Onsager's bound for 57 ions in an anisotropic harmonic trap

57 classical point ions move in three dimensions, each of charge q = 1. A pair at distance r has the energy qq′/r, and the trap gives each particle (x² + 2y² + 16z²)/2. Enclose the lowest energy E₀.

Bounds are rounded outwards (lower ones down, upper ones up), and the balanced spring constants down. Gaps come from the printed bounds.

Onsager's idea is to smear each charge over a ball of radius a. By Newton's theorem that can only lower the repulsions, and it adds the self-energy 3q²/(5a). The result is a charged fluid, whose energy is convex in its density, so it can't lie below the fluid's equilibrium.

The fluid. A uniform ellipsoid with charge Q = 57 cancels the trap if its semi-axes have the product 3Q/19 = 9 and its depolarizing factors are 1/19, 2/19 and 16/19. The semi-axes X, Y, Z = 5.50582, 3.40188, 0.48052 balance spring constants of 0.99998, 1.99997, 15.99960, just below the true ones, which keeps the bound valid. Its energy is 0.9Q² R_F(X², Y², Z²) = 2924.1 × 0.334229 ≈ 977.319, with Carlson's elliptic integral.

Smearing also raises a particle's trap energy by (19/10)qa². The two costs are least at a³ = (3/19)q, when the ball has the fluid's density, and then total 0.9q²/a. So a = 0.5405, and with the unrounded a each particle costs 1.66515. Subtracting 94.914 gives E₀ ≥ 882.40.

The best of 300 numerical descents gives 882.40 ≤ E₀ ≤ 885.88. Smearing adds 3.330 to each of its second moments Σqx², which the table compares with the fluid's.
axis | fluid's edge | farthest particle | fluid's moment | crystal's | smeared crystal's
x | 5.51 | 4.63 | 345.6 | 339.3 | 342.6
y | 3.40 | 2.66 | 131.9 | 125.6 | 128.9
z | 0.48 | 0.00 | 2.632 | 0 | 3.330

Overlapping balls account for 4.3% of the gap (uncertified, from unrounded values): 123 pairs within 1.08, the closest at 0.83. The rest is the smeared crystal's energy above the fluid's. Relative to the correlation energy, 91.44, by which the crystal undercuts the 977.319 of the fluid, the gap is 3.8%. Other shapes, each at its best size, do no better:
smearing | lower bound | gap
hollow spheres | 877.66 | 9.0%
Gaussian clouds | 879.18 | 7.3%

By the virial theorem the trap holds a third of E₀, so in any ground state its energy is between 294.13 and 295.30.